The hyperfine ground state of a colour centre with 11 nuclei

A spin 1, S₁, has H = Σ A S₁·I (model values, MHz) with 1 × ²⁹Si (I = 1/2, A = 50), 3 × ¹³C (I = 1/2, A = 30), 2 × ¹³C (I = 1/2, A = 6), 2 × ¹³C (I = 1/2, A = 5) and 3 × ¹³C (I = 1/2, A = 2). Bound the lowest energy E₀.

Bounds are rounded outwards (lower ones down, upper ones up), term by term in the sums for δ. Errors come from the printed bounds.

E₀ is at least the sum of the minima of H's parts, and for spins a ≤ b a dot product lies between −a(b+1) and ab. Nucleus by nucleus, E₀ ≥ −50×(1/2)×(1 + 1) − 3×30×(1/2)×(1 + 1) − 2×6×(1/2)×(1 + 1) − 2×5×(1/2)×(1 + 1) − 3×2×(1/2)×(1 + 1) = −168.

Call the groups' total spins S₂ to S₆. A star of bonds has no sign problem, so by Perron–Frobenius the ground state has each at its largest size, K = 1/2 for S₂, 3×1/2 = 3/2 for S₃, 2×1/2 = 1 for S₄, 2×1/2 = 1 for S₅ and 3×1/2 = 3/2 for S₆. Lieb–Mattis gives its total spin, S = |1/2 + 3/2 + 1 + 1 + 3/2 − 1| = 9/2. The collinear state gives E₀ ≤ −1×(50×1/2 + 30×3/2 + 6×1 + 5×1 + 2×3/2) = −84, and group by group E₀ ≥ −50×(1/2)×(1 + 1) − 30×1×(3/2 + 1) − 6×1×(1 + 1) − 5×1×(1 + 1) − 2×1×(3/2 + 1) = −152.

Slice the couplings into nested layers, each with one coupling to a sum of spins S(…):
  20 S₁·S₂ ≥ −20×(1/2)×(1 + 1) = −20
  24 S₁·S(2,3) ≥ −24×1×(2 + 1) = −72
  S₁·S(2,3,4) ≥ −1×1×(3 + 1) = −4
  3 S₁·S(2,3,4,5) ≥ −3×1×(4 + 1) = −15
  2 S₁·S(2…6) ≥ −2×1×(11/2 + 1) = −13
So E₀ ≥ −124.

Split S₁ into 2 spins 1/2, and minimize each alone. For spin 1/2 and A > 0 the ground state has every group up and the central spin down, mixed with single flip-flops. Its energy is −ΣAK/2 − δ, where the secular equation reads δ = Σ A²K/(2ΣAK + 2δ − A). Here 2ΣAK = 168 and A²K = 50²×1/2 = 1250, 30²×3/2 = 1350, 6²×1 = 36, 5²×1 = 25, 2²×3/2 = 6. The right side falls with δ, so upper and lower bounds alternate, starting from half the largest A:
  δ ≤ 25 gives δ ≥ 1250/168 + 1350/188 + 36/212 + 25/213 + 6/216 ≥ 7.44 + 7.18 + 0.16 + 0.11 + 0.02 = 14.91
  δ ≥ 14.91 gives δ ≤ 1250/147.82 + 1350/167.82 + 36/191.82 + 25/192.82 + 6/195.82 ≤ 8.46 + 8.05 + 0.19 + 0.13 + 0.04 = 16.87
  δ ≤ 16.87 gives δ ≥ 1250/151.74 + 1350/171.74 + 36/195.74 + 25/196.74 + 6/199.74 ≥ 8.237 + 7.86 + 0.183 + 0.127 + 0.03 = 16.437
  δ ≥ 16.437 gives δ ≤ 1250/150.874 + 1350/170.874 + 36/194.874 + 25/195.874 + 6/198.874 ≤ 8.286 + 7.901 + 0.185 + 0.128 + 0.031 = 16.531
So E₀ ≥ −2×(168/4 + 16.531) = −117.062.

From above, couple spins of sizes a and b to c (a ⊗ b → c), step by step. In a coupled state Sᵢ acts as gᵢS(X) (projection theorem), with g = 1 at first. Joining X to Y adds the energy G times the product S(X)·S(Y), where G = Σ A gᵢgⱼ over the bonds between them:
  Align S(2,3) to 2: g = 1/4 for spin 1/2 and 3/4 for spin 3/2.
  Align S(4,5,6) to 7/2: g = 2/7 for spin 1 and 3/7 for spin 3/2.
  S₁ with S(2,3), 1 ⊗ 2 → 1: product (2 − 2 − 6)/2 = −3, G = 50×(1/4) + 30×(3/4) = 35, energy −105; g scales by (2 − 3)/2 = −1/2 and 3/2.
  S(1,2,3) with S(4,5,6), 1 ⊗ 7/2 → 9/2: product (24.75 − 2 − 15.75)/2 = 3.5, G = 6×(−1/2)×(2/7) + 5×(−1/2)×(2/7) + 2×(−1/2)×(3/7) = −2, energy −7.
So E₀ ≤ −105 − 7 = −112, with S = 9/2.

Diagonalizing 20 states certifies −115.22 ≤ E₀ ≤ −115.21 MHz. Measured from the upper end, and relative to the 31.21 that it gains below the collinear state, the errors are 169% for nuclei, 118% for groups, 28% for layers, 5.9% for δ and 10% for the coupled state. At total Sᶻ = 9/2, ⟨Sᶻ⟩ ≈ −0.627 for S₁, 0.349 for S₂, 1.288 for S₃, 0.995 for S₄, 0.996 for S₅ and 1.499 for S₆.